# Anderson's bound from overlapping clusters, with boundary terms: 6 electrons in 5 orbitals of acrolein with its H5–C1–C2–C3 dihedral at 0°

Acrolein (C₃H₄O, SMILES C=CC=O, with its heavy atoms numbered from the left), with its H5–C1–C2–C3 dihedral at 0°. Bond lengths in Å: C1–C2 1.33; C3–O 1.20. We keep 6 electrons in 5 atom-centred combinations of RHF/cc-pVDZ orbitals, and freeze the other 24. They are 1 = p(C3), 2 = p(O), 3 = p′(O), 4 = p(C1), 5 = p(C2). Only the Coulomb integrals (pp|qq) and the larger exchange integrals (pq|pq) are kept, and the mean field of the others is included in h. Off-diagonal elements of h that are smaller than 30 millihartree are dropped.

H = Σ h_pq E_pq + ½ Σ (pq|rs) (E_pq E_rs − δ_qr E_ps), where E_pq = a†_p↑ a_q↑ + a†_p↓ a_q↓. It is defined by these rounded integrals, in units of 10 millihartree, with h_pq = h_qp and (pq|rs) = (qp|rs) = (rs|pq). Any others are zero.
h11 = −203, h22 = −282, h33 = −281, h44 = −134, h55 = −166, h12 = −17, h15 = −13, h45 = −15
(11|11) = 65, (11|22) = 38, (11|33) = 38, (11|44) = 20, (11|55) = 31, (22|22) = 81, (22|33) = 70, (22|44) = 15, (22|55) = 21, (33|33) = 75, (33|44) = 15, (33|55) = 22, (44|44) = 60, (44|55) = 34, (55|55) = 62
(23|23) = 4

Proved bounds are rounded outwards, and the gaps between them come from the printed numbers. Means, estimates and other approximate numbers below are rounded one at a time, so a list of them can miss its exact total in the last digit, and one that shows as zero may just be small. The bounds and gains that are used to compare choices come from unrounded coefficients, so a proof with rounded ones can differ from them. Choices that are combined are tuned again together, so their gains do not simply add.

The aim is to bound the lowest energy E of 6 electrons from below. If H is a sum of terms H_c on small clusters, and each has the lowest level e_c, then every H_c − e_c is a sum of squares, and E ≥ Σ e_c. Let z1 = E_11 − 1 be the excess of electrons in orbital 1, S1 its spin, T12 = E_12 + E_21 a hop and P12 = (E_12² + E_21²)/2 a pair hop, and so on.

## A trial state

For an upper bound use a Gutzwiller state ψ. Start from the determinant with these molecular orbitals, given as unnormalized combinations of orbitals 1 to 5:
two electrons in each of (21, 50, 0, −5, 1), (0, 0, 1, 0, 0) and (11, −1, 0, 50, 38)
Expand it in occupations of the original orbitals, and multiply each term by g_p for every doubly occupied p, with g = (0.9, 0.45, 1, 0.45, 0.9).
Summing exactly over its determinants gives ⟨z⟩ ≈ (−0.26, 0.30, 1.00, −0.04, 0.00) and E ≤ −874.19.

## Making H short-ranged

Choose a few clusters so that every hop and exchange integral lies in one, preferring those whose couplings are strong and share an orbital: A = {1, 2, 3}, B = {1, 2, 5} and C = {1, 4, 5}. We allow at most four clusters of three orbitals, and stop sooner if an extra one would add little in that respect.
In terms of the z, H has the constant −764, the linear terms −43.5 z1 − 99.5 z2 − 100.5 z3 − 20 z4 − 27 z5, and the repulsion ½ Σ J_pq z_p z_q, with J_pq = (pp|qq) − ½ (pq|pq) for p ≠ q and J_pp = (pp|pp). An exchange integral also contributes (pq|pq)(P_pq − 2 S_p·S_q). The repulsion reaches beyond the clusters, so split it into a part that fits inside them and a long-ranged part W(z) that is a sum of squares when the charges add up to zero. The more is kept inside, the less is lost with W. Tuned numerically for clusters that share each term equally, and rounded, the part inside is
15.7 z1² + 12 z2² − 2.7 z3² + 23.8 z4² + 8.3 z5² − 2.4 z1 z2 − 7.6 z1 z3 + 2 z1 z4 + 0.7 z1 z5 + 0.7 z2 z3 − 2.9 z2 z5 + 5.8 z4 z5
Exact elimination shows that the rest, W, is nonnegative for charges that add up to zero. So W(z − m) ≥ 0 for m = (−0.3, 0.3, 1, 0, 0), which is near ⟨z⟩ and has the same sum as z. Dropping that square leaves W(z) − W(z − m), which has at most a constant and terms that are linear in z. Since Σ z = 1, we can also take a tuned chemical potential μ = −10.3 from every linear term and put it in the constant, which matters because the number of electrons in a cluster is not fixed. Then
H ≥ −821.451 + 14.44 z1 − 16.92 z2 − 3.29 z3 + 4.4 z4 + 3.38 z5 + 15.7 z1² + 12 z2² − 2.7 z3² + 23.8 z4² + 8.3 z5² − 2.4 z1 z2 − 7.6 z1 z3 + 2 z1 z4 + 0.7 z1 z5 + 0.7 z2 z3 − 2.9 z2 z5 + 5.8 z4 z5 − 17 T12 − 13 T15 − 8 S2·S3 + 4 P23 − 15 T45

## Equal shares

Divide each term about equally among the clusters that contain it:
HA = 4.8 z1 − 8.5 z2 − 3.29 z3 + 5.2 z1² + 6 z2² − 2.7 z3² − 1.2 z1 z2 − 8.5 T12 − 7.6 z1 z3 + 0.7 z2 z3 − 8 S2·S3 + 4 P23
HB = 4.8 z1 − 8.42 z2 + 1.7 z5 + 5.2 z1² + 6 z2² + 4.2 z5² − 1.2 z1 z2 − 8.5 T12 + 0.3 z1 z5 − 6.5 T15 − 2.9 z2 z5
HC = 4.84 z1 + 4.4 z4 + 1.68 z5 + 5.3 z1² + 23.8 z4² + 4.1 z5² + 2 z1 z4 + 0.4 z1 z5 − 6.5 T15 + 5.8 z4 z5 − 15 T45

| cluster | lowest level, rounded down, with its three best numbers of electrons |
| --- | --- |
| A | −18.14 with 2 (singlet); −14.7 with 3 (doublet); −18.28 with 4 (singlet) |
| B | −14.08 with 2 (singlet); −17.53 with 3 (doublet); −17.48 with 4 (singlet) |
| C | −23.12 with 2 (singlet); −23.15 with 3 (doublet); −14.23 with 4 (singlet) |

So E ≥ −821.451 − 18.28 − 17.53 − 23.15 = −880.411.

## Where the clusters disagree

The bound can be low because we dropped a square, or because the separate ground states of the clusters fail to fit together into one state of all the electrons. To fit, they must at least agree about the orbitals that they share. We compare seven types of operator on those orbitals: charges, squared charges, products of charges, hops, spin couplings, pair hops and hops times charges, by which we mean (z_p + z_q) T_pq. Here are the means in those ground states, for up to three operators of each type, on which they differ most.

| operator | in each cluster | in ψ |
| --- | --- | --- |
| z1 | −0.13 in A, −0.28 in B, −0.02 in C | −0.26 |
| z2 | 0.13 in A, 0.36 in B | 0.30 |
| z5 | −0.08 in B, 0.05 in C | 0.00 |
| z1² | 0.35 in A, 0.46 in B, 0.10 in C | 0.39 |
| z2² | 0.35 in A, 0.44 in B | 0.39 |
| z5² | 0.19 in B, 0.36 in C | 0.31 |
| T12 | 1.87 in A, 1.54 in B | 1.70 |
| S1·S2 | −0.49 in A, −0.30 in B | −0.43 |
| P12 | 0.33 in A, 0.22 in B | 0.23 |
| (z1 + z2) T12 | 0.00 in A, 0.10 in B | 0.05 |
| z1 z5 | −0.10 in B, −0.08 in C | −0.04 |
| T15 | 0.99 in B, 0.72 in C | 0.53 |
| S1·S5 | −0.14 in B, −0.10 in C | −0.03 |
| P15 | 0.10 in B, 0.08 in C | 0.03 |
| (z1 + z5) T15 | −0.29 in B, 0.00 in C | −0.10 |

Adding x times an operator to one cluster and taking it from another leaves the sum unchanged. To first order it raises the bound by x times the difference of the means, so it should be added where its mean is larger. But that holds only until another level of a cluster becomes its lowest, which can be almost at once, as tuning μ tends to leave two levels nearly tied. So the means are only a guide. Even operators that aren't in H can be moved.

Here is the bound when some types of operator may be moved in the best way, with μ and the split of the repulsion tuned again each time (computed, not proved). With exactly equal shares it is about −880.34, and all the types together would give about −874.35. To find which of them matter, add them one at a time, best first. Stop at four, or once all the rest would gain less than 1 millihartree or 8% of the remaining gap to the upper bound. Besides rounding, two things can make a proof fall short of these bounds: its tuning favours small coefficients, and leaves W a safety margin.

Alone: charges, −876.31; squared charges, −879.10; products of charges, −880.17; hops, −879.51; spin couplings, −878.97; pair hops, −880.00; hops times charges, −879.74. Take the charges.

Adding next: squared charges, −875.51; products of charges, −876.30; hops, −876.14; spin couplings, −875.98; pair hops, −876.20; hops times charges, −875.88. Take the squared charges.

Adding next: products of charges, −875.13; hops, −874.41; spin couplings, −874.76; pair hops, −874.99; hops times charges, −875.32. Take the hops.

## A second bound

Tuned again for that choice, and rounded, the part inside is
9.5 z1² + 25.4 z2² + 22.4 z3² + 30 z4² + 24 z5² − 2.9 z1 z4 + 1.1 z1 z5 + 37.9 z2 z3 − z2 z5 + 27.1 z4 z5
Exact elimination shows that the new W is also nonnegative for charges that add up to zero. With the same m, and μ = −12.4,
H ≥ −789.139 + 4.5 z1 − 59.34 z2 − 60.27 z3 + 5.03 z4 + 5.03 z5 + 9.5 z1² + 25.4 z2² + 22.4 z3² + 30 z4² + 24 z5² − 2.9 z1 z4 + 1.1 z1 z5 + 37.9 z2 z3 − z2 z5 + 27.1 z4 z5 − 17 T12 − 13 T15 − 8 S2·S3 + 4 P23 − 15 T45

Letting the charges, squared charges and hops move, and rounding, gives
HA = −38.1 z2 − 60.27 z3 + 0.2 z2² + 22.4 z3² + 37.9 z2 z3 − 8 S2·S3 + 4 P23
HB = 4.8 z1 − 21.24 z2 + 1.1 z5 + 9.7 z1² + 25.2 z2² − 0.1 z5² − 17 T12 + 0.6 z1 z5 − 5.2 T15 − z2 z5
HC = −0.3 z1 + 5.03 z4 + 3.93 z5 − 0.2 z1² + 30 z4² + 24.1 z5² − 2.9 z1 z4 + 0.5 z1 z5 − 7.8 T15 + 27.1 z4 z5 − 15 T45

| cluster | lowest level, rounded down, with its three best numbers of electrons |
| --- | --- |
| A | −37.9 with 3 (doublet); −37.9 with 4 (singlet); −37.9 with 5 (doublet) |
| B | −25.84 with 2 (singlet); −25.81 with 3 (doublet); −25.84 with 4 (singlet) |
| C | −21.71 with 2 (singlet); −21.63 with 3 (doublet); −21.63 with 4 (singlet) |

So E ≥ −789.139 − 37.9 − 25.84 − 21.71 = −874.589.

The lower bound is at most 0.40 below the upper bound. Evaluating each nonnegative part in ψ shows where that slack lies.

| part | slack |
| --- | --- |
| the dropped square W(z − m) | 0.06 |
| cluster A, above its lowest level | 0.05 |
| cluster B, above its lowest level | 0.07 |
| cluster C, above its lowest level | 0.22 |

## Result

So, rounding outwards, −874.59 ≤ E ≤ −874.19 is proved for this Hamiltonian. The window is 0.40 wide (about 4.0 millihartree). Diagonalizing in floating point gives E ≈ −874.34, which isn't part of the proof.

# The same method for 6 electrons in 5 orbitals of acrolein with its H5–C1–C2–C3 dihedral at 88°

Acrolein (C₃H₄O, SMILES C=CC=O, with its heavy atoms numbered from the left), turned about its C1–C2 bond so that the dihedral H5–C1–C2–C3 is 88° (from 0°). Bond lengths in Å: C1–C2 1.33; C3–O 1.20. We keep 6 electrons in 5 atom-centred combinations of RHF/cc-pVDZ orbitals, and freeze the other 24. They are 1 = p(C3), 2 = p(O), 3 = p′(O), 4 = p(C1), 5 = p(C2). Only the Coulomb integrals (pp|qq) and the larger exchange integrals (pq|pq) are kept, and the mean field of the others is included in h. Off-diagonal elements of h that are smaller than 30 millihartree are dropped.

H = Σ h_pq E_pq + ½ Σ (pq|rs) (E_pq E_rs − δ_qr E_ps), where E_pq = a†_p↑ a_q↑ + a†_p↓ a_q↓. It is defined by these rounded integrals, in units of 10 millihartree, with h_pq = h_qp and (pq|rs) = (qp|rs) = (rs|pq). Any others are zero.
h11 = −205, h22 = −282, h33 = −281, h44 = −131, h55 = −167, h12 = −18, h15 = −14, h45 = −10
(11|11) = 64, (11|22) = 38, (11|33) = 37, (11|44) = 21, (11|55) = 32, (22|22) = 81, (22|33) = 70, (22|44) = 15, (22|55) = 21, (33|33) = 75, (33|44) = 15, (33|55) = 22, (44|44) = 60, (44|55) = 33, (55|55) = 61
(23|23) = 4

The aim is to bound the lowest energy E of 6 electrons from below.

## A trial state

For an upper bound use a Gutzwiller state ψ. Start from the determinant with these molecular orbitals, given as unnormalized combinations of orbitals 1 to 5:
two electrons in each of (21, 50, 0, −8, 1), (0, 0, 1, 0, 0) and (15, 1, 0, 50, 39)
Expand it in occupations of the original orbitals, and multiply each term by g_p for every doubly occupied p, with g = (0.95, 0.45, 1, 0.3, 0.85).
Summing exactly over its determinants gives ⟨z⟩ ≈ (−0.22, 0.29, 1.00, −0.11, 0.04) and E ≤ −869.00.

## Making H short-ranged

Choose a few clusters so that every hop and exchange integral lies in one, preferring those whose couplings are strong and share an orbital: A = {1, 2, 3}, B = {1, 2, 5} and C = {1, 4, 5}. We allow at most four clusters of three orbitals, and stop sooner if an extra one would add little in that respect.
In terms of the z, H has the constant −764, the linear terms −45 z1 − 99.5 z2 − 101.5 z3 − 17 z4 − 28.5 z5, and the repulsion ½ Σ J_pq z_p z_q, with J_pq = (pp|qq) − ½ (pq|pq) for p ≠ q and J_pp = (pp|pp). An exchange integral also contributes (pq|pq)(P_pq − 2 S_p·S_q). The repulsion reaches beyond the clusters, so split it into a part that fits inside them and a long-ranged part W(z) that is a sum of squares when the charges add up to zero. Tuned numerically for clusters that share each term equally, and rounded, the part inside is
11.5 z1² + 10.5 z2² − 3.4 z3² + 34.7 z4² + 19.4 z5² − 7.9 z1 z2 − 11.9 z1 z3 + 6.4 z1 z4 + 4.2 z1 z5 − 0.9 z2 z3 − 3.5 z2 z5 + 27.5 z4 z5
Exact elimination shows that the rest, W, is nonnegative for charges that add up to zero. So W(z − m) ≥ 0 for m = (−0.2, 0.3, 1, −0.1, 0), which is near ⟨z⟩ and has the same sum as z. Dropping that square leaves W(z) − W(z − m), which has at most a constant and terms that are linear in z. Since Σ z = 1, we can also take a tuned chemical potential μ = −6.3 from every linear term and put it in the constant, which matters because the number of electrons in a cluster is not fixed. Then
H ≥ −821.151 + 14.31 z1 − 16.98 z2 − 4.01 z3 + 6.82 z4 + 1.04 z5 + 11.5 z1² + 10.5 z2² − 3.4 z3² + 34.7 z4² + 19.4 z5² − 7.9 z1 z2 − 11.9 z1 z3 + 6.4 z1 z4 + 4.2 z1 z5 − 0.9 z2 z3 − 3.5 z2 z5 + 27.5 z4 z5 − 18 T12 − 14 T15 − 8 S2·S3 + 4 P23 − 10 T45

## Equal shares

Divide each term about equally among the clusters that contain it:
HA = 4.8 z1 − 8.5 z2 − 4.01 z3 + 3.8 z1² + 5.3 z2² − 3.4 z3² − 4 z1 z2 − 9 T12 − 11.9 z1 z3 − 0.9 z2 z3 − 8 S2·S3 + 4 P23
HB = 4.8 z1 − 8.48 z2 + 0.5 z5 + 3.8 z1² + 5.2 z2² + 9.7 z5² − 3.9 z1 z2 − 9 T12 + 2.1 z1 z5 − 7 T15 − 3.5 z2 z5
HC = 4.71 z1 + 6.82 z4 + 0.54 z5 + 3.9 z1² + 34.7 z4² + 9.7 z5² + 6.4 z1 z4 + 2.1 z1 z5 − 7 T15 + 27.5 z4 z5 − 10 T45

| cluster | lowest level, rounded down, with its three best numbers of electrons |
| --- | --- |
| A | −20.1 with 2 (singlet); −20.15 with 4 (singlet); −20.12 with 5 (doublet) |
| B | −11.76 with 2 (singlet); −17.99 with 3 (doublet); −17.98 with 4 (singlet) |
| C | −16.52 with 2 (singlet); −16.59 with 3 (doublet); −8.32 with 4 (singlet) |

So E ≥ −821.151 − 20.15 − 17.99 − 16.59 = −875.881.

## Where the clusters disagree

The bound can be low because we dropped a square, or because the separate ground states of the clusters fail to fit together into one state of all the electrons. Here are the means in those ground states, for up to three operators of each type, on which they differ most.

| operator | in each cluster | in ψ |
| --- | --- | --- |
| z1 | −0.05 in A, −0.29 in B, −0.03 in C | −0.22 |
| z2 | 0.06 in A, 0.32 in B | 0.29 |
| z5 | −0.03 in B, 0.13 in C | 0.04 |
| z1² | 0.34 in A, 0.46 in B, 0.15 in C | 0.40 |
| z2² | 0.34 in A, 0.41 in B | 0.39 |
| z5² | 0.15 in B, 0.37 in C | 0.27 |
| z1 z2 | −0.33 in A, −0.36 in B | −0.33 |
| T12 | 1.88 in A, 1.58 in B | 1.68 |
| S1·S2 | −0.50 in A, −0.32 in B | −0.41 |
| P12 | 0.33 in A, 0.23 in B | 0.23 |
| (z1 + z2) T12 | 0.00 in A, 0.05 in B | 0.08 |
| z1 z5 | −0.10 in B, −0.13 in C | −0.08 |
| T15 | 0.91 in B, 0.97 in C | 0.71 |
| S1·S5 | −0.14 in B, −0.20 in C | −0.06 |
| P15 | 0.10 in B, 0.12 in C | 0.06 |
| (z1 + z5) T15 | −0.21 in B, 0.04 in C | −0.10 |

Here is the bound when some types of operator may be moved in the best way, with μ and the split of the repulsion tuned again each time (computed, not proved). With exactly equal shares it is about −875.79, and all the types together would give about −869.28.

Alone: charges, −871.55; squared charges, −874.36; products of charges, −875.78; hops, −875.01; spin couplings, −874.54; pair hops, −875.51; hops times charges, −875.26. Take the charges.

Adding next: squared charges, −870.64; products of charges, −871.49; hops, −871.24; spin couplings, −871.18; pair hops, −871.46; hops times charges, −871.17. Take the squared charges.

Adding next: products of charges, −870.24; hops, −869.52; spin couplings, −869.68; pair hops, −870.09; hops times charges, −870.52. Take the hops.

Adding next: products of charges, −869.50; spin couplings, −869.32; pair hops, −869.51; hops times charges, −869.43. Take the spin couplings.

## A second bound

Tuned again for that choice, and rounded, the part inside is
6.2 z1² + 24.7 z2² + 21.7 z3² + 30.7 z4² + 24.2 z5² − 3.5 z1 z2 − 4.5 z1 z3 − 4 z1 z4 + 36.5 z2 z3 − z2 z5 + 27.5 z4 z5
Exact elimination shows that the new W is also nonnegative for charges that add up to zero. With the same m, and μ = −11.2,
H ≥ −790.657 + 7.33 z1 − 57.12 z2 − 59.05 z3 + 8.84 z4 + 4.35 z5 + 6.2 z1² + 24.7 z2² + 21.7 z3² + 30.7 z4² + 24.2 z5² − 3.5 z1 z2 − 4.5 z1 z3 − 4 z1 z4 + 36.5 z2 z3 − z2 z5 + 27.5 z4 z5 − 18 T12 − 14 T15 − 8 S2·S3 + 4 P23 − 10 T45

Letting the charges, squared charges, hops and spin couplings move, and rounding, gives
HA = 5.1 z1 − 38.7 z2 − 59.05 z3 + 0.5 z1² + 3.7 z2² + 21.7 z3² − 1.8 z1 z2 − 2 T12 − 2.8 S1·S2 − 4.5 z1 z3 + 36.5 z2 z3 − 8 S2·S3 + 4 P23
HB = 3.1 z1 − 18.42 z2 + 1.2 z5 + 5.8 z1² + 21 z2² − 0.3 z5² − 1.7 z1 z2 − 16 T12 + 2.8 S1·S2 − 5.4 T15 + 4.8 S1·S5 − z2 z5
HC = −0.87 z1 + 8.84 z4 + 3.15 z5 − 0.1 z1² + 30.7 z4² + 24.5 z5² − 4 z1 z4 − 8.6 T15 − 4.8 S1·S5 + 27.5 z4 z5 − 10 T45

| cluster | lowest level, rounded down, with its three best numbers of electrons |
| --- | --- |
| A | −38.09 with 3 (doublet); −38.13 with 4 (singlet); −38.06 with 5 (doublet) |
| B | −27.17 with 2 (singlet); −27.17 with 3 (doublet); −27.12 with 4 (singlet) |
| C | −13.48 with 2 (singlet); −13.45 with 3 (doublet); −13.51 with 4 (singlet) |

So E ≥ −790.657 − 38.13 − 27.17 − 13.51 = −869.467.

The lower bound is at most 0.47 below the upper bound.

| part | slack |
| --- | --- |
| the dropped square W(z − m) | 0.06 |
| cluster A, above its lowest level | 0.04 |
| cluster B, above its lowest level | 0.14 |
| cluster C, above its lowest level | 0.22 |
| rounding of the total and of the rows above | 0.01 |

## Result

So, rounding outwards, −869.47 ≤ E ≤ −869.00 is proved for this Hamiltonian. The window is 0.47 wide (about 4.7 millihartree). Diagonalizing in floating point gives E ≈ −869.26, which isn't part of the proof.

# The same method for 6 electrons in 5 orbitals of formamidine with its N1–C bond stretched to 1.90 Å

Formamidine (CH₄N₂, SMILES NC=N, with its heavy atoms numbered from the left), with its N1–C bond stretched from 1.36 to 1.90 Å. Bond lengths in Å: C–N3 1.26; C–H6 1.09. We keep 6 electrons in 5 atom-centred combinations of RHF/6-31G* orbitals, and freeze the other 18. They are 1 = sp(C→H6), 2 = s(H6), 3 = p(N1), 4 = p(C), 5 = p(N3). Only the Coulomb integrals (pp|qq) and the larger exchange integrals (pq|pq) are kept, and the mean field of the others is included in h. Off-diagonal elements of h that are smaller than 40 millihartree are dropped.

H = Σ h_pq E_pq + ½ Σ (pq|rs) (E_pq E_rs − δ_qr E_ps), where E_pq = a†_p↑ a_q↑ + a†_p↓ a_q↓. It is defined by these rounded integrals, in units of 5 millihartree, with h_pq = h_qp and (pq|rs) = (qp|rs) = (rs|pq). Any others are zero.
h11 = −498, h22 = −379, h33 = −382, h44 = −452, h55 = −373, h12 = −85, h34 = −11, h45 = −33
(11|11) = 168, (11|22) = 101, (11|33) = 51, (11|44) = 124, (11|55) = 66, (22|22) = 160, (22|33) = 40, (22|44) = 75, (22|55) = 49, (33|33) = 131, (33|44) = 51, (33|55) = 36, (44|44) = 124, (44|55) = 72, (55|55) = 144
(14|14) = 15

The aim is to bound the lowest energy E of 6 electrons from below.

## A trial state

For an upper bound use a Gutzwiller state ψ. Start from the determinant with these molecular orbitals, given as unnormalized combinations of orbitals 1 to 5:
two electrons in each of (25, 21, 0, 0, 0), (0, 0, 50, 4, −3) and (0, 0, 0, 14, 25)
Expand it in occupations of the original orbitals, and multiply each term by g_p for every doubly occupied p, with g = (0.85, 0.85, 0.7, 0.9, 0.45).
Summing exactly over its determinants gives ⟨z⟩ ≈ (0.15, −0.15, 0.97, −0.12, 0.14) and E ≤ −1688.12.

## Making H short-ranged

Choose a few clusters so that every hop and exchange integral lies in one, preferring those whose couplings are strong and share an orbital: A = {1, 2, 4}, B = {1, 4, 5} and C = {3, 4, 5}. We allow at most four clusters of three orbitals, and stop sooner if an extra one would add little in that respect.
In terms of the z, H has the constant −1426.5, the linear terms −79.5 z1 − 34 z2 − 138.5 z3 − 75.5 z4 − 78 z5, and the repulsion ½ Σ J_pq z_p z_q, with J_pq = (pp|qq) − ½ (pq|pq) for p ≠ q and J_pp = (pp|pp). An exchange integral also contributes (pq|pq)(P_pq − 2 S_p·S_q). The repulsion reaches beyond the clusters, so split it into a part that fits inside them and a long-ranged part W(z) that is a sum of squares when the charges add up to zero. Tuned numerically for clusters that share each term equally, and rounded, the part inside is
−0.2 z1² + 6 z2² + 69.6 z3² + 12.2 z4² + 45.5 z5² − 57.1 z1 z2 + 23.2 z1 z4 + 5.8 z1 z5 − 7.1 z2 z4 + 6.3 z3 z4 + 16.6 z3 z5 − 3.7 z4 z5
Exact elimination shows that the rest, W, is nonnegative for charges that add up to zero. So W(z − m) ≥ 0 for m = (0.1, −0.1, 1, −0.1, 0.1), which is near ⟨z⟩ and has the same sum as z. Dropping that square leaves W(z) − W(z − m), which has at most a constant and terms that are linear in z. Since Σ z = 1, we can also take a tuned chemical potential μ = −33.6 from every linear term and put it in the constant, which matters because the number of electrons in a cluster is not fixed. Then
H ≥ −1454.577 + 2.82 z1 + 37.3 z2 − 114.53 z3 + 1.53 z4 − 26.15 z5 − 0.2 z1² + 6 z2² + 69.6 z3² + 12.2 z4² + 45.5 z5² − 57.1 z1 z2 + 23.2 z1 z4 + 5.8 z1 z5 − 7.1 z2 z4 + 6.3 z3 z4 + 16.6 z3 z5 − 3.7 z4 z5 − 85 T12 − 30 S1·S4 + 15 P14 − 11 T34 − 33 T45

## Equal shares

Divide each term about equally among the clusters that contain it:
HA = 1.4 z1 + 37.3 z2 + 0.5 z4 − 0.1 z1² + 6 z2² + 4.1 z4² − 57.1 z1 z2 − 85 T12 + 11.6 z1 z4 − 15 S1·S4 + 7.5 P14 − 7.1 z2 z4
HB = 1.42 z1 + 0.5 z4 − 13.1 z5 − 0.1 z1² + 4.1 z4² + 22.8 z5² + 11.6 z1 z4 − 15 S1·S4 + 7.5 P14 + 5.8 z1 z5 − 1.9 z4 z5 − 16.5 T45
HC = −114.53 z3 + 0.53 z4 − 13.05 z5 + 69.6 z3² + 4 z4² + 22.7 z5² + 6.3 z3 z4 − 11 T34 + 16.6 z3 z5 − 1.8 z4 z5 − 16.5 T45

| cluster | lowest level, rounded down, with its three best numbers of electrons |
| --- | --- |
| A | −144.08 with 2 (singlet); −144.13 with 3 (doublet); −137.47 with 4 (singlet) |
| B | −23.63 with 2 (singlet); −23.66 with 3 (doublet); −23.65 with 4 (singlet) |
| C | −60.63 with 3 (doublet); −68.85 with 4 (singlet); −45.24 with 5 (doublet) |

So E ≥ −1454.577 − 144.13 − 23.66 − 68.85 = −1691.217.

## Where the clusters disagree

The bound can be low because we dropped a square, or because the separate ground states of the clusters fail to fit together into one state of all the electrons. Here are the means in those ground states, for up to three operators of each type, on which they differ most.

| operator | in each cluster | in ψ |
| --- | --- | --- |
| z1 | 0.14 in A, −0.54 in B | 0.15 |
| z4 | 0.00 in A, 0.33 in B, −0.04 in C | −0.12 |
| z5 | 0.20 in B, 0.08 in C | 0.14 |
| z1² | 0.42 in A, 1.00 in B | 0.43 |
| z4² | 0.00 in A, 0.76 in B, 0.32 in C | 0.32 |
| z5² | 0.24 in B, 0.31 in C | 0.31 |
| z1 z4 | 0.00 in A, −0.76 in B | −0.02 |
| P14 | 0.00 in A, −0.68 in B | 0.00 |
| z4 z5 | 0.00 in B, −0.30 in C | −0.30 |
| T45 | 0.82 in B, 1.81 in C | 1.78 |
| S4·S5 | 0.00 in B, −0.50 in C | −0.50 |
| P45 | 0.00 in B, 0.29 in C | 0.27 |
| (z4 + z5) T45 | 0.57 in B, 0.03 in C | 0.03 |

Here is the bound when some types of operator may be moved in the best way, with μ and the split of the repulsion tuned again each time (computed, not proved). With exactly equal shares it is about −1691.11, and all the types together would give about −1689.09.

Alone: charges, −1689.70; squared charges, −1690.08; products of charges, −1690.50; hops, −1691.04; spin couplings, −1690.79; pair hops, −1690.67; hops times charges, −1691.10. Take the charges.

Adding next: squared charges, −1689.49; products of charges, −1689.67; hops, −1689.67; spin couplings, −1689.41; pair hops, −1689.55; hops times charges, −1689.61. Take the spin couplings.

Adding next: squared charges, −1689.19; products of charges, −1689.32; hops, −1689.41; pair hops, −1689.22; hops times charges, −1689.31. Take the squared charges.

## A second bound

Tuned again for that choice, and rounded, the part inside is
14.2 z1² + 21.5 z2² + 64 z3² + 12.2 z4² + 64.3 z5² − 27.2 z1 z2 + 14.2 z1 z4 + 6 z1 z5 − 16.3 z2 z4 + 27 z3 z5 + 14.6 z4 z5
Exact elimination shows that the new W is also nonnegative for charges that add up to zero. With the same m, and μ = −31.2,
H ≥ −1456.102 − 0.39 z1 + 34.09 z2 − 107.4 z3 + 3.58 z4 − 40.9 z5 + 14.2 z1² + 21.5 z2² + 64 z3² + 12.2 z4² + 64.3 z5² − 27.2 z1 z2 + 14.2 z1 z4 + 6 z1 z5 − 16.3 z2 z4 + 27 z3 z5 + 14.6 z4 z5 − 85 T12 − 30 S1·S4 + 15 P14 − 11 T34 − 33 T45

Letting the charges, spin couplings and squared charges move, and rounding, gives
HA = −0.8 z1 + 34.09 z2 − 3.3 z4 + 14 z1² + 21.5 z2² + 0.7 z4² − 27.2 z1 z2 − 85 T12 + 7.1 z1 z4 − 26.1 S1·S4 + 7.5 P14 − 16.3 z2 z4
HB = 0.41 z1 − 9.1 z4 − 20.4 z5 + 0.2 z1² + 9.6 z4² + 30.2 z5² + 7.1 z1 z4 − 3.9 S1·S4 + 7.5 P14 + 6 z1 z5 + 7.3 z4 z5 − 16.5 T45 − 2.1 S4·S5
HC = −107.4 z3 + 15.98 z4 − 20.5 z5 + 64 z3² + 1.9 z4² + 34.1 z5² − 11 T34 + 27 z3 z5 + 7.3 z4 z5 − 16.5 T45 + 2.1 S4·S5

| cluster | lowest level, rounded down, with its three best numbers of electrons |
| --- | --- |
| A | −144.45 with 2 (singlet); −144.42 with 3 (doublet); −144.44 with 4 (singlet) |
| B | −20.27 with 2 (singlet); −20.23 with 3 (doublet); −20.21 with 4 (singlet) |
| C | −67.01 with 3 (doublet); −68.65 with 4 (singlet); −34.57 with 5 (doublet) |

So E ≥ −1456.102 − 144.45 − 20.27 − 68.65 = −1689.472.

The lower bound is at most 1.36 below the upper bound.

| part | slack |
| --- | --- |
| the dropped square W(z − m) | 0.08 |
| cluster A, above its lowest level | 0.74 |
| cluster B, above its lowest level | 0.52 |
| cluster C, above its lowest level | 0.01 |
| rounding of the total and of the rows above | 0.01 |

## Result

So, rounding outwards, −1689.48 ≤ E ≤ −1688.12 is proved for this Hamiltonian. The window is 1.36 wide (about 6.8 millihartree). Diagonalizing in floating point gives E ≈ −1688.80, which isn't part of the proof.

# The same method for 6 electrons in 5 orbitals of oxirene with its C1–O bond stretched to 1.70 Å

Oxirene (C₂H₂O, SMILES C1=CO1, with its heavy atoms numbered from the left), with its C1–O bond stretched from 1.46 to 1.70 Å. Bond lengths in Å: C1–H4 1.05. We keep 6 electrons in 5 atom-centred combinations of RHF/6-31G orbitals, and freeze the other 16. They are 1 = s(O), 2 = sp(C1→H4), 3 = s(H4), 4 = p(C1), 5 = p(O). Only the Coulomb integrals (pp|qq) and the larger exchange integrals (pq|pq) are kept, and the mean field of the others is included in h. Off-diagonal elements of h that are smaller than 30 millihartree are dropped.

H = Σ h_pq E_pq + ½ Σ (pq|rs) (E_pq E_rs − δ_qr E_ps), where E_pq = a†_p↑ a_q↑ + a†_p↓ a_q↓. It is defined by these rounded integrals, in units of 5 millihartree, with h_pq = h_qp and (pq|rs) = (qp|rs) = (rs|pq). Any others are zero.
h11 = −689, h22 = −462, h33 = −353, h44 = −453, h55 = −591, h23 = −90, h24 = −9, h25 = −8, h45 = −32
(11|11) = 171, (11|22) = 50, (11|33) = 40, (11|44) = 67, (11|55) = 147, (22|22) = 168, (22|33) = 104, (22|44) = 123, (22|55) = 54, (33|33) = 168, (33|44) = 76, (33|55) = 42, (44|44) = 124, (44|55) = 73, (55|55) = 155
(15|15) = 25, (24|24) = 16

The aim is to bound the lowest energy E of 6 electrons from below.

## A trial state

For an upper bound use a Gutzwiller state ψ. Start from the determinant with these molecular orbitals, given as unnormalized combinations of orbitals 1 to 5:
two electrons in each of (1, 0, 0, 0, 0), (0, 25, 23, 1, 0) and (0, 1, −1, 16, 50)
Expand it in occupations of the original orbitals, and multiply each term by g_p for every doubly occupied p, with g = (1, 1, 0.7, 0.95, 0.5).
Summing exactly over its determinants gives ⟨z⟩ ≈ (1.00, 0.21, −0.21, −0.52, 0.52) and E ≤ −2233.91.

## Making H short-ranged

Choose a few clusters so that every hop and exchange integral lies in one, preferring those whose couplings are strong and share an orbital: A = {1, 2, 4, 5} and B = {2, 3, 4, 5}. We allow at most three clusters of four orbitals, and stop sooner if an extra one would add little in that respect.
In terms of the z, H has the constant −1792.5, the linear terms −312 z1 − 55 z2 − 7 z3 − 60 z4 − 210 z5, and the repulsion ½ Σ J_pq z_p z_q, with J_pq = (pp|qq) − ½ (pq|pq) for p ≠ q and J_pp = (pp|pp). An exchange integral also contributes (pq|pq)(P_pq − 2 S_p·S_q). The repulsion reaches beyond the clusters, so split it into a part that fits inside them and a long-ranged part W(z) that is a sum of squares when the charges add up to zero. Tuned numerically for clusters that share each term equally, and rounded, the part inside is
−28.2 z1² + 7.9 z2² − 19.8 z3² + 49.5 z4² + 45.9 z5² + 45.2 z1 z2 + 18.1 z1 z4 + 28.7 z1 z5 − 75.7 z2 z3 + 49.7 z2 z4 − 19.6 z3 z4 − 43.7 z3 z5 + 35.4 z4 z5
Exact elimination shows that the rest, W, is nonnegative for charges that add up to zero. So W(z − m) ≥ 0 for m = (1, 0.2, −0.2, −0.5, 0.5), which is near ⟨z⟩ and has the same sum as z. Dropping that square leaves W(z) − W(z − m), which has at most a constant and terms that are linear in z. Since Σ z = 1, we can also take a tuned chemical potential μ = 8.8 from every linear term and put it in the constant, which matters because the number of electrons in a cluster is not fixed. Then
H ≥ −1920.303 − 71.99 z1 − 70.15 z2 + 13.67 z3 − 19.66 z4 − 106.54 z5 − 28.2 z1² + 7.9 z2² − 19.8 z3² + 49.5 z4² + 45.9 z5² + 45.2 z1 z2 + 18.1 z1 z4 + 28.7 z1 z5 − 75.7 z2 z3 + 49.7 z2 z4 − 19.6 z3 z4 − 43.7 z3 z5 + 35.4 z4 z5 − 50 S1·S5 + 25 P15 − 90 T23 − 9 T24 − 32 S2·S4 + 16 P24 − 8 T25 − 32 T45

## Equal shares

Divide each term about equally among the clusters that contain it:
HA = −71.99 z1 − 35.1 z2 − 9.8 z4 − 53.3 z5 − 28.2 z1² + 4 z2² + 24.8 z4² + 22.9 z5² + 45.2 z1 z2 + 18.1 z1 z4 + 28.7 z1 z5 − 50 S1·S5 + 25 P15 + 24.9 z2 z4 − 4.5 T24 − 16 S2·S4 + 8 P24 − 4 T25 + 17.7 z4 z5 − 16 T45
HB = −35.05 z2 + 13.67 z3 − 9.86 z4 − 53.24 z5 + 3.9 z2² − 19.8 z3² + 24.7 z4² + 23 z5² − 75.7 z2 z3 − 90 T23 + 24.8 z2 z4 − 4.5 T24 − 16 S2·S4 + 8 P24 − 4 T25 − 19.6 z3 z4 − 43.7 z3 z5 + 17.7 z4 z5 − 16 T45

| cluster | lowest level, rounded down, with its three best numbers of electrons |
| --- | --- |
| A | −129.02 with 4 (singlet); −129.02 with 5 (doublet); −129.02 with 6 (singlet) |
| B | −189.86 with 4 (singlet); −188.6 with 5 (doublet); −189.76 with 7 (doublet) |

So E ≥ −1920.303 − 129.02 − 189.86 = −2239.183.

## Where the clusters disagree

The bound can be low because we dropped a square, or because the separate ground states of the clusters fail to fit together into one state of all the electrons. Here are the means in those ground states, for up to three operators of each type, on which they differ most.

| operator | in each cluster | in ψ |
| --- | --- | --- |
| z2 | 0.04 in A, 0.19 in B | 0.21 |
| z4 | −0.40 in A, −0.57 in B | −0.52 |
| z5 | 0.37 in A, 0.56 in B | 0.52 |
| z2² | 0.04 in A, 0.45 in B | 0.44 |
| z4² | 0.48 in A, 0.60 in B | 0.56 |
| z5² | 0.46 in A, 0.60 in B | 0.56 |
| z2 z4 | −0.03 in A, −0.11 in B | −0.11 |
| T24 | 0.15 in A, 0.08 in B | 0.12 |
| S2·S4 | 0.07 in A, 0.01 in B | 0.00 |
| (z2 + z4) T24 | 0.03 in A, −0.01 in B | −0.02 |
| z2 z5 | 0.00 in A, 0.11 in B | 0.11 |
| T25 | 0.32 in A, 0.05 in B | 0.05 |
| S2·S5 | −0.08 in A, −0.01 in B | 0.00 |
| (z2 + z5) T25 | 0.20 in A, 0.03 in B | 0.03 |
| z4 z5 | −0.45 in A, −0.60 in B | −0.56 |
| T45 | 1.69 in A, 1.60 in B | 1.64 |
| S4·S5 | −0.37 in A, −0.30 in B | −0.33 |
| P45 | 0.24 in A, 0.20 in B | 0.21 |
| (z4 + z5) T45 | −0.03 in A, 0.00 in B | 0.00 |

Here is the bound when some types of operator may be moved in the best way, with μ and the split of the repulsion tuned again each time (computed, not proved). With exactly equal shares it is about −2239.04, and all the types together would give about −2234.64.

Alone: charges, −2234.84; squared charges, −2238.37; products of charges, −2235.24; hops, −2238.68; spin couplings, −2238.56; pair hops, −2238.90; hops times charges, −2238.85. Take the charges.

Adding next: squared charges, −2234.80; products of charges, −2234.79; hops, −2234.79; spin couplings, −2234.73; pair hops, −2234.83; hops times charges, −2234.81. Take the spin couplings.

## A second bound

Tuned again for that choice, and rounded, the part inside is
10.4 z1² + 0.7 z2² + 30.9 z3² + 23.6 z4² + 91.2 z5² − 20 z1 z2 + 119 z1 z5 − 32.3 z2 z3 − 8.5 z2 z5 − 8.8 z3 z4 + 9.6 z3 z5 + 48.4 z4 z5
Exact elimination shows that the new W is also nonnegative for charges that add up to zero. With the same m, and μ = −13.7,
H ≥ −1861.569 − 167.85 z1 + 8.51 z2 + 26.52 z3 + 0.64 z4 − 200.78 z5 + 10.4 z1² + 0.7 z2² + 30.9 z3² + 23.6 z4² + 91.2 z5² − 20 z1 z2 + 119 z1 z5 − 32.3 z2 z3 − 8.5 z2 z5 − 8.8 z3 z4 + 9.6 z3 z5 + 48.4 z4 z5 − 50 S1·S5 + 25 P15 − 90 T23 − 9 T24 − 32 S2·S4 + 16 P24 − 8 T25 − 32 T45

Letting the charges and spin couplings move, and rounding, gives
HA = −167.85 z1 + 22 z2 + 0.3 z4 − 164.1 z5 + 10.4 z1² + 0.3 z2² + 11.8 z4² + 45.6 z5² − 20 z1 z2 + 119 z1 z5 − 50 S1·S5 + 25 P15 − 4.5 T24 − 16 S2·S4 + 8 P24 − 4.3 z2 z5 − 4 T25 − 8.1 S2·S5 + 24.2 z4 z5 − 16 T45 + 4 S4·S5
HB = −13.49 z2 + 26.52 z3 + 0.34 z4 − 36.68 z5 + 0.4 z2² + 30.9 z3² + 11.8 z4² + 45.6 z5² − 32.3 z2 z3 − 90 T23 − 4.5 T24 − 16 S2·S4 + 8 P24 − 4.2 z2 z5 − 4 T25 + 8.1 S2·S5 − 8.8 z3 z4 + 9.6 z3 z5 + 24.2 z4 z5 − 16 T45 − 4 S4·S5

| cluster | lowest level, rounded down, with its three best numbers of electrons |
| --- | --- |
| A | −191.06 with 4 (singlet); −191 with 5 (doublet); −191.04 with 6 (singlet) |
| B | −148.22 with 3 (doublet); −182.47 with 4 (singlet); −160.96 with 5 (doublet) |

So E ≥ −1861.569 − 191.06 − 182.47 = −2235.099.

The lower bound is at most 1.19 below the upper bound.

| part | slack |
| --- | --- |
| the dropped square W(z − m) | 0.10 |
| cluster A, above its lowest level | 0.53 |
| cluster B, above its lowest level | 0.55 |
| rounding of the total and of the rows above | 0.01 |

## Result

So, rounding outwards, −2235.10 ≤ E ≤ −2233.91 is proved for this Hamiltonian. The window is 1.19 wide (about 5.9 millihartree). Diagonalizing in floating point gives E ≈ −2234.64, which isn't part of the proof.